Saturation field of competing exchange on the J₁–J₂–J₃ simple cubic lattice, J = (−1, 0.4, 0.8)

Spins 1/2 sit on the infinite J₁–J₂–J₃ simple cubic lattice. Its 3D cell has one site (A), and A(1,0,0) is A shifted by (1,0,0) cells. Each cell's 13 bonds form three symmetry classes:
class 1, J₁ = −1: A–A(1,0,0), A–A(0,1,0), A–A(0,0,1) (first neighbours, making a connected net)
class 2, J₂ = 0.4: A–A(1,1,0), A–A(1,−1,0), A–A(1,0,1), A–A(1,0,−1), A–A(0,1,1), A–A(0,1,−1) (second neighbours, making separate nets)
class 3, J₃ = 0.8: A–A(1,1,1), A–A(1,1,−1), A–A(1,−1,1), A–A(1,−1,−1) (third neighbours, making separate nets)
H = Σ J Sᵢ·Sⱼ − h Σ Sᶻᵢ counts each bond once, with ħ = 1. Bound h*, the least h at which the fully polarized state is a ground state.

Bounds are rounded outwards (lower ones down, upper ones up), and a tiny safety margin can shift even round values. Gaps and percentages come from the printed bounds.

Let p₁, p₂, p₃ average the singlet projector Π = 1/4 − S·S by class, and n average ν = 1/2 − Sᶻ. A cell's energy exceeds the polarized state's by 3p₁ − 2.4 p₂ − 3.2 p₃ + hn. Since 0 ≤ Πᵢⱼ ≤ νᵢ + νⱼ, and the antiferromagnetic couplings sum to 11.2 at A, h* ≤ 11.2.

Give a magnon, or one flipped spin, the amplitudes u = 1 on A, changing sign with each step along the third axis. A bond's Π is then (Δu)²/2, and by class Σ(Δu)² is 4, 4 × 2² = 16 and 4 × 2² = 16. So h* ≥ (−4 + 0.4 × 16 + 0.8 × 16)/(2 × 1) = 38/5 = 7.6.

Each of these optimized states lies below the polarized one for h under its entry, by interval arithmetic.
state | h* ≥
two unentangled spins, repeated by (1,0,0) (0,1,0) (0,0,2), with n = 0.07 | 7.103
one 16-site cluster, repeated by (2,−1,2) (1,2,0) (1,−1,−2), with n = 0.005 | 7.565
one 16-site cluster joined by four 4-site gates, repeated by (2,−1,2) (1,2,0) (1,−1,−2), with n = 0.01 | 7.560
A search for compact bound states of two, three or four magnons found none that beats one magnon.

Spread the coefficients of 3p₁ − 2.4 p₂ − 3.2 p₃ + hn over a cluster to make an operator W, perhaps with added terms whose weights cancel over equivalent places. If W ≥ 0, then summing its symmetry copies shows that no state lies below the polarized one, so h* ≤ h. Here are six of 50 clusters tried with tuned weights, each the best trade-off of bound and simplicity in its size range, except V, picked as a weaker contrast:
I, a 5-site simplex: A, A(1,0,0), A(0,−1,0), A(0,0,−1), A(1,−1,−1)
II, a 7-site simplex: A, A(1,0,0), A(0,−1,0), A(0,0,−1), A(1,−1,0), A(1,0,−1), A(0,−1,−1)
III, an 8-site simplex: A, A(1,0,0), A(0,−1,0), A(0,0,−1), A(1,−1,0), A(1,0,−1), A(0,−1,−1), A(1,−1,−1)
IV, a tetrahedron with eight of its 44 neighbours: A, A(1,0,0), A(0,0,−1), A(1,0,−1), A(0,1,0), A(0,−1,0), A(1,1,0), A(1,−1,0), A(0,1,−1), A(0,−1,−1), A(1,1,−1), A(1,−1,−1)
V, a class-2 square with eight of its 59 neighbours: A, A(1,1,0), A(2,0,0), A(1,−1,0), A(0,0,1), A(0,0,−1), A(2,0,1), A(2,0,−1), A(1,1,1), A(1,1,−1), A(1,−1,1), A(1,−1,−1)
VI, a 6-site simplex with eight of its 56 neighbours: A, A(1,0,0), A(0,0,−1), A(1,1,0), A(0,1,−1), A(1,1,−1), A(0,1,0), A(1,0,−1), A(−1,1,0), A(0,2,0), A(0,1,1), A(2,0,−1), A(1,−1,−1), A(1,0,−2)
The table has the best h at which a search by Newton's method certified each, to 0.001, with the number of free weights in brackets.
cluster | sites | equal weights | tuned weights | added pair terms | added three-site terms | gap relative to 7.600 | seconds
I | 5 | 16.069 | 7.915 (3) | 7.821 (5) | 7.821 (8) | 2.9% | 0.5
II | 7 | 9.095 | 7.804 (5) | 7.796 (11) | 7.796 (34) | 2.6% | 1
III | 8 | 7.796 | none free | none free | none free | 2.6% | 1
IV | 12 | 8.805 | 7.730 (5) | 7.729 (13) | not run | 1.7% | 5
V | 12 | 11.602 | 11.201 (2) | 11.201 (8) | not run | 47% | 5
VI | 14 | 9.215 | 7.692 (9) | 7.686 (23) | not run | 1.1% | 21

At h = 7.7, number the sites of VI from 1 to 14 and share out these weights evenly:
Π, class 1, total 3: 0.95 over 1–2, 1–3, 2–4, 3–5, 4–6, 5–6; 1.35 over 1–7, 2–8, 3–8, 4–7, 5–7, 6–8; 0.7 over 7–9, 7–10, 7–11, 8–12, 8–13, 8–14
Π, class 2, total −2.4: −0.73 over 1–4, 1–5, 2–3, 2–6, 3–6, 4–5; −0.78 over 1–8, 2–7, 3–7, 4–8, 5–8, 6–7; −0.67 over 1–9, 1–11, 2–12, 2–13, 3–13, 3–14, 4–10, 4–11, 5–9, 5–10, 6–12, 6–14; −0.22 over 9–10, 9–11, 10–11, 12–13, 12–14, 13–14
Π, class 3, total −3.2: −1.36 over 1–6, 2–5, 3–4; −0.91 over 1–13, 2–11, 3–9, 4–12, 5–14, 6–10; −0.93 over 7–8
ν, total 7.7: 4.51 over 1, 2, 3, 4, 5, 6; 1.82 over 7, 8; 1.37 over 9, 10, 11, 12, 13, 14
With 1 to 6 flipped spins, W's lowest levels are 0.0015, 0.00068, 0.057, 0.14, 0.27, 0.41, and no other sector of flipped spins goes below the least of them. Interval Cholesky factorization proves W ≥ 0.00068 outside the polarized state, where it vanishes, so h* ≤ 7.7. The table's 7.692 comes from a separate certificate at that h, with the weights tuned to seven decimals.

The best upper bound is the table's entry for VI with added pair terms, whose certificate isn't printed. So 7.600 ≤ h* ≤ 7.686. Cluster VI closes 98% of the distance from 11.2 to 7.600. No state tried beats the single magnon's 7.600, but the bounds leave room for one.